A correlation in the Ising ferromagnet in a field on the bilayer square lattice with two types of bond

The infinite bilayer square lattice has sites A and B in each cell (x,y). With a bare letter meaning cell 0, the bonds of type 1 are the translates of A–A(1,0), A–B and B–B(1,0); those of type 2 are the translates of A–A(0,1) and B–B(0,1). Each site has a spin + or −, and δᵢⱼ is 1 for equal spins and 0 otherwise, while uᵢ is 1 for + and 0 for −. The Boltzmann weight has a factor (4/3)^δᵢⱼ for each bond of type 1, (5/3)^δᵢⱼ for each bond of type 2 and (3/2)^uᵢ for each site. Up to a shift of the energy's zero, that is H = −ΣJσᵢσⱼ − hΣσᵢ with βJ₁ = 0.144, βJ₂ = 0.255 and βh = 0.203. Bound ⟨δᵢⱼ⟩ on sites A and B, averaged over the lattice's symmetries, in any periodic Gibbs state.

Bounds are rounded outwards (lower ones down, upper ones up), and the gaps between them come from the printed numbers.

Averaging over lattice symmetries keeps a state Gibbs. In a Gibbs state any finite set of free sites has Boltzmann probabilities given its boundary (the Dobrushin–Lanford–Ruelle equations), but the boundary's distribution is unknown. So any quantity's average lies between its least and greatest conditional mean, and terms that average to zero by symmetry may be added to it first. The tables give these conditional means, with one boundary state for each distinct row of means, and in each ⟨X⟩ is the wanted average.

Let site 0 = A be free, with the boundary 1 = A(1,0), 2 = A(−1,0), 3 = B, 4 = A(0,1), 5 = A(0,−1). Take X = δ₀₃, Y = u₀, V = (u₁ + u₂ + u₃ + u₄ + u₅)/5 and W = (u₁ + u₂)/2. By symmetry ⟨Y⟩ = ⟨V⟩ and ⟨Y⟩ = ⟨W⟩.
boundary | odds +:− | X | Y | V | W | X + (56/11)(Y − V) − (7/9)(Y − W) | X + (3/4)(Y − V) − (3/7)(Y − W)
+++++ | 800:81 | 800/881 | 800/881 | 1 | 1 | 4957/9691 | 0.87851
++++− | 32:9 | 32/41 | 32/41 | 4/5 | 1 | 0.852 | 0.860
+++−− | 32:25 | 32/57 | 32/57 | 3/5 | 1 | 0.706 | 0.720
++−++ | 50:9 | 9/59 | 50/59 | 4/5 | 1 | 0.513 | 0.254
++−+− | 2:1 | 1/3 | 2/3 | 3/5 | 1 | 0.932 | 0.526
++−−− | 18:25 | 25/43 | 18/43 | 2/5 | 1 | 1.128 | 0.845
+−+++ | 50:9 | 50/59 | 50/59 | 4/5 | 1/2 | 0.819 | 0.734
+−++− | 2:1 | 2/3 | 2/3 | 3/5 | 1/2 | 0.876 | 0.645
+−+−− | 18:25 | 18/43 | 18/43 | 2/5 | 1/2 | 0.577 | 0.467
+−−++ | 25:8 | 8/33 | 25/33 | 3/5 | 1/2 | 0.844 | 0.250
+−−+− | 9:8 | 8/17 | 9/17 | 2/5 | 1/2 | 1.107 | 0.555
+−−−− | 81:200 | 200/281 | 81/281 | 1/5 | 1/2 | 1.326 | 0.869
−−+++ | 25:8 | 25/33 | 25/33 | 3/5 | 0 | 0.971 | 0.551
−−++− | 9:8 | 9/17 | 9/17 | 2/5 | 0 | 0.776 | 0.400
−−+−− | 81:200 | 81/281 | 81/281 | 1/5 | 0 | 0.513 | 0.231
−−−++ | 225:128 | 128/353 | 225/353 | 2/5 | 0 | 1.075 | 0.267
−−−+− | 81:128 | 128/209 | 81/209 | 1/5 | 0 | 1.266 | 0.587
−−−−− | 729:3200 | 0.8145 | 0.1855 | 0 | 0 | 1.615 | 0.874
X + (56/11)(Y − V) − (7/9)(Y − W) is least at +++++, so ⟨X⟩ ≥ 4957/9691. X + (3/4)(Y − V) − (3/7)(Y − W) is greatest at +++++, so ⟨X⟩ ≤ 0.8786.

Using every such identity gives a linear program for the boundary states' probabilities. Each row below adds one set of free sites, which replaces any that it contains. Gaps are relative to |⟨δᵢⱼ⟩ − 1/2|, the distance from random states, which is 0.211 at the last row's midpoint.
region added | unknowns | ⟨δᵢⱼ⟩ ≥ | ⟨δᵢⱼ⟩ ≤ | gap | time
each single site | 18 | 0.512 | 0.878 | 173% | 0.01 s
A, B | 58 | 0.617 | 0.756 | 66% | 0.01 s
A, A(0,1) | 146 | 0.673 | 0.748 | 36% | 0.03 s
A, A(1,0) | 234 | 0.689 | 0.744 | 26% | 0.07 s
A, B, A(0,1) | 664 | 0.696 | 0.726 | 14% | 0.6 s
A, B, A(1,0) | 1,152 | 0.698 | 0.724 | 12% | 3 s
A, B, A(0,1), B(0,1) | 1,168 | 0.698 | 0.723 | 12% | 2 s

In row 4, the range is [0.359, 0.835] from one region and its own symmetries alone, [0.556, 0.790] with identities between single sites and [0.681, 0.747] with those between pairs. Using translations as the only lattice symmetry gives [0.677, 0.744]. The largest shifts, in total variation, that each neighbour alone can cause in a site's distribution sum to as much as 3×350/2451 + 2×0.250 ≈ 0.928, so Dobrushin's criterion proves the Gibbs state unique. With the weight (4/3)^(δᵢⱼ) changed to w^(δᵢⱼ), row 4 gives [0.575, 0.642] at w = 11/10, [0.626, 0.686] at w = 6/5, [0.817, 0.857] at w = 5/3 and [0.682, 0.962] at w = 5/2.